Bound states of a waveguide dead end with one lead

· · · A · B → ·
· · C D E F · ·
· G H · I · · ·
· · J K L M N O
P Q R · S · T ·
· · · · · · U ·

The lettered columns are 1, 3, 2, 2, 3, 2, 2 and 1 wide, and the rows, from the top, 3, 2, 3, 2, 1 and 2 high. The arrow continues its row or column to infinity. With hard walls, bound the eigenvalues λₙ of −∇² below the continuum.

Bounds are rounded outwards (lower ones down, upper ones up). Gaps and binding energies come from the printed numbers.

The lead is 3 wide, so the continuum's edge is π²/9 = 1.096623. Hersch's method gives each shared border its own number p, and adds p∫ψ² over that border to the energy on one side and −p∫ψ² on the other, which changes nothing in total. Each piece then separates into intervals with these Robin coefficients at their ends (∞ at walls), and λ₁ is at least the lowest piece's level. The table gives each interval's two coefficients and its ground state, with rounded constants and coordinates measured within the piece, and adds up the exact levels, each rounded down.

piece | x ends: ground state | y ends: ground state | level ≥
A | (∞, ∞): sin(πx/2) | (−1.23, ∞): sinh(1.23(3−y)) | 2.467 − 1.510 = 0.957
B | (∞, 0.37): sin(0.968x) | (−0.31, ∞): sin(0.152(3−y)) | 0.936 + 0.023 = 0.959
C | (∞, −0.33): sin(0.488x) | (0.11, ∞): sin(0.850(2−y)) | 0.238 + 0.722 = 0.960
D | (0.33, −0.64): cosh(0.671x + 0.54) | (∞, 1.23): sin(1.19y) | −0.450 + 1.408 = 0.958
E | (0.64, 0.45): cos(0.529x − 0.88) | (0.07, ∞): sin(0.828(2−y)) | 0.279 + 0.684 = 0.963
F | (−0.45, ∞): sin(0.271(2−x)) | (∞, 0.31): sin(0.944y) | 0.073 + 0.891 = 0.964
G | (∞, −0.46): sinh(0.370x) | (∞, ∞): sin(πy/3) | −0.137 + 1.096 = 0.959
H | (0.46, ∞): sin(1.00(2−x)) | (−0.01, −0.11): cosh(0.210y − 0.048) | 1.001 − 0.045 = 0.956
I | (∞, ∞): sin(πx/3) | (−0.27, −0.07): cosh(0.371(3−y) − 0.19) | 1.096 − 0.138 = 0.958
J | (∞, 0.01): sin(0.792x) | (1.27, 0.01): sin(0.580y + 0.43) | 0.626 + 0.336 = 0.962
K | (−0.01, −1.21): cosh(1.23x − 0.0081) | (∞, ∞): sin(πy/2) | −1.509 + 2.467 = 0.958
L | (1.21, 1.22): sin(0.699(3−x) + 0.52) | (1.04, 0.27): sin(0.683y + 0.58) | 0.488 + 0.466 = 0.954
M | (−1.22, 0.7): cosh(1.22(2−x) + 0.65) | (∞, ∞): sin(πy/2) | −1.501 + 2.467 = 0.966
N | (−0.7, 1.45): sinh(0.664(2−x) + 0.50) | (1.23, ∞): sin(1.19(2−y)) | −0.442 + 1.408 = 0.966
O | (−1.45, ∞): sinh(1.22(1−x)) | (∞, ∞): sin(πy/2) | −1.478 + 2.467 = 0.989
P | (∞, −3): sinh(2.98x) | (∞, ∞): sin(πy) | −8.909 + 9.869 = 0.960
Q | (3, −2.98): sinh(2.98x + 2.9) | (∞, ∞): sin(πy) | −8.881 + 9.869 = 0.988
R | (2.98, ∞): sin(1.36(2−x)) | (∞, −1.27): sinh(0.925y) | 1.841 − 0.856 = 0.985
S | (∞, ∞): sin(πx/3) | (∞, −1.04): sinh(0.348y) | 1.096 − 0.121 = 0.975
T | (∞, ∞): sin(πx/2) | (1.24, −1.23): sinh(1.23y + 2.7) | 2.467 − 1.511 = 0.956
U | (∞, ∞): sin(πx/2) | (∞, −1.24): sinh(1.22y) | 2.467 − 1.492 = 0.975

The lead at B, with p = −0.37, has π²/9 − 0.37² ≥ 0.959. So λ₁ ≥ 0.954.

Cutting off a lead 1.5 widths down with a Robin wall of coefficient κ leaves a tail that costs at least its threshold minus κ². So λₙ is at least the smaller of that and the cut region's n-th level, which finite elements bound by Lehmann–Goerisch. The same functions, with tails that decay at the rate κ, give upper bounds. Binding is the edge minus the upper bound.

n | κ | lower | upper | binding/edge | gap/binding
1 | 0.2192 | 1.04844 | 1.04851 | 4.39% | 0.15%

Neumann cuts at the arrows' tails leave level 2 at or above 1.296, so exactly one level lies below the edge. The maps give the trial probabilities in percent (uncertified).

n = 1, with under 1% in the lead:
 ·  ·  · <1  · <1  ·  ·
 ·  · <1 <1  7 <1  ·  ·
 · <1 <1  · 40  ·  ·  ·
 ·  · <1  2 46  2 <1 <1
<1 <1 <1  ·  3  · <1  ·
 ·  ·  ·  ·  ·  · <1  ·